A trapped atom with Weyl spin–orbit coupling

A spin-½ particle in three continuum dimensions has H = ½p² + ½r² + 0.75σ·p − 0.2σ·L, with Pauli matrices σ and ħ = m = 1. Enclose E, the second level of total angular momentum J = 5/2.

Bounds, including intermediate ones, are rounded outwards (lower ones down, upper ones up). Relative gaps and percentages come from the printed numbers.

The oscillator states (n, ℓ) in this sector have ℓ = 2 or 3, and energy 2n + ℓ + 3/2. On them σ·L = 2 and −4. The term in σ·p joins (n, 2) to (n, 3), with the squared element 0.5625(n + 7/2), and (n, 3) to (n + 1, 2), with 0.5625(n + 1). The sector is a chain with energies aᵢ and bonds bᵢ from i to i + 1:
i | n, ℓ | aᵢ | bᵢ²
0 | 0, 2 | 3.1 | 63/32
1 | 0, 3 | 5.3 | 0.5625
2 | 1, 2 | 5.1 | 81/32
3 | 1, 3 | 7.3 | 1.125
4 | 2, 2 | 7.1 | 99/32
5 | 2, 3 | 9.3 | 1.6875
6 | 3, 2 | 9.1 | 3.65625
7 | 3, 3 | 11.3 | 2.25
8 | 4, 2 | 11.1 | 4.21875
9 | 4, 3 | 13.3 | 2.8125

Cutting the chain gives upper bounds. For lower bounds, Cauchy–Schwarz trades each bond b of the tail for shifts −w and −b²/w of its two sites. If the tail then stays above ε, there are at most as many levels below ε as negative pivots dᵢ = aᵢ − ε − bᵢ²/dᵢ₊₁.

Keep 4 sites, with w alternating between 0.47 and 0.65 from b₃ on. Site 4 becomes 7.1 − 0.65 − 1.125/0.47 ≥ 4.056, and site 5 becomes 9.3 − 0.47 − (99/32)/0.65 ≥ 4.070. Every two sites these rise by 0.80 and 1.1. At ε = 4.029:
  d₃ = 3.271 − 0.47 ≈ 2.801
  d₂ = 1.071 − (81/32)/2.801 ≈ 0.167305
  d₁ = 1.271 − 0.5625/0.167305 ≈ −2.0911
  d₀ = −0.929 + (63/32)/2.0911 ≈ 0.012
With one negative pivot, E ≥ 4.029. The plain cut at ε = 4.123 has
  d₃ = 3.177
  d₂ = 0.977 − (81/32)/3.177 ≈ 0.180258
  d₁ = 1.177 − 0.5625/0.180258 ≈ −1.944
  d₀ = −1.023 + (63/32)/1.944 ≈ −0.010
With two negative pivots, E ≤ 4.123.

Keep 8 sites, with w alternating between 0.35 and 0.48 from b₇ on. Site 8 becomes 11.1 − 0.48 − 2.25/0.35 ≥ 4.191428, and site 9 becomes 13.3 − 0.35 − 4.21875/0.48 ≥ 4.160937. Every two sites these rise by 0.39 and 0.83. At ε = 4.031729:
  d₇ = 7.268271 − 0.35 ≈ 6.918271
  d₆ = 5.068271 − 3.65625/6.918271 ≈ 4.5397791
  d₅ = 5.268271 − 1.6875/4.5397791 ≈ 4.89655688
  d₄ = 3.068271 − (99/32)/4.89655688 ≈ 2.436449482
  d₃ = 3.268271 − 1.125/2.436449482 ≈ 2.806533538
  d₂ = 1.068271 − (81/32)/2.806533538 ≈ 0.166357673
  d₁ = 1.268271 − 0.5625/0.166357673 ≈ −2.1129977
  d₀ = −0.931729 + (63/32)/2.1129977 ≈ 0.0000041
With one negative pivot, E ≥ 4.031729. The plain cut at ε = 4.031740 has
  d₇ = 7.26826
  d₆ = 5.06826 − 3.65625/7.2683 ≈ 4.56522
  d₅ = 5.26826 − 1.6875/4.56522 ≈ 4.898617
  d₄ = 3.06826 − (99/32)/4.898617 ≈ 2.4367042
  d₃ = 3.26826 − 1.125/2.4367042 ≈ 2.8065708
  d₂ = 1.06826 − (81/32)/2.8065708 ≈ 0.16635865
  d₁ = 1.26826 − 0.5625/0.16635865 ≈ −2.1129889
  d₀ = −0.93174 + (63/32)/2.1129889 ≈ −0.0000030
With two negative pivots, E ≤ 4.031740.

In exact arithmetic, with gaps relative to the oscillator energy 1:
sites | first w | lower | upper | relative gap | seconds
2 | 1.2 | 3.6 | 6.0 | 2.4 | 0.03
3 | 0.92 | 4.01 | 4.78 | 0.77 | 0.05
4 | 0.47 | 4.029 | 4.123 | 0.094 | 0.04
5 | 0.64 | 4.031 | 4.052 | 0.021 | 0.04
6 | 0.38 | 4.0316 | 4.0335 | 0.0019 | 0.04
8 | 0.35 | 4.031729 | 4.031740 | 1.1e-5 | 0.04
10 | 0.33 | 4.031729578 | 4.031729606 | 2.8e-8 | 0.04

The eigenstate's weights on sites 0 to 7 are about 0.07191, 0.03171, 0.64450, 0.20712, 0.03925, 0.00506, 4.1e-4 and 3.2e-5 (uncertified). Second-order perturbation theory from site 2 gives 5.1 − 0.5625/0.2 − (81/32)/2.2 ≈ 1.137, which is below the best lower bound by 289% of 1.

The lowest level at four values of J:
J | without σ·p | lower | upper
1/2 | 1.5 | 0.98787 | 0.98788
3/2 | 2.3 | 1.65633 | 1.65634
5/2 | 3.1 | 2.36498 | 2.36499
7/2 | 3.9 | 3.09605 | 3.09606
Of these, J = 1/2 is the lowest.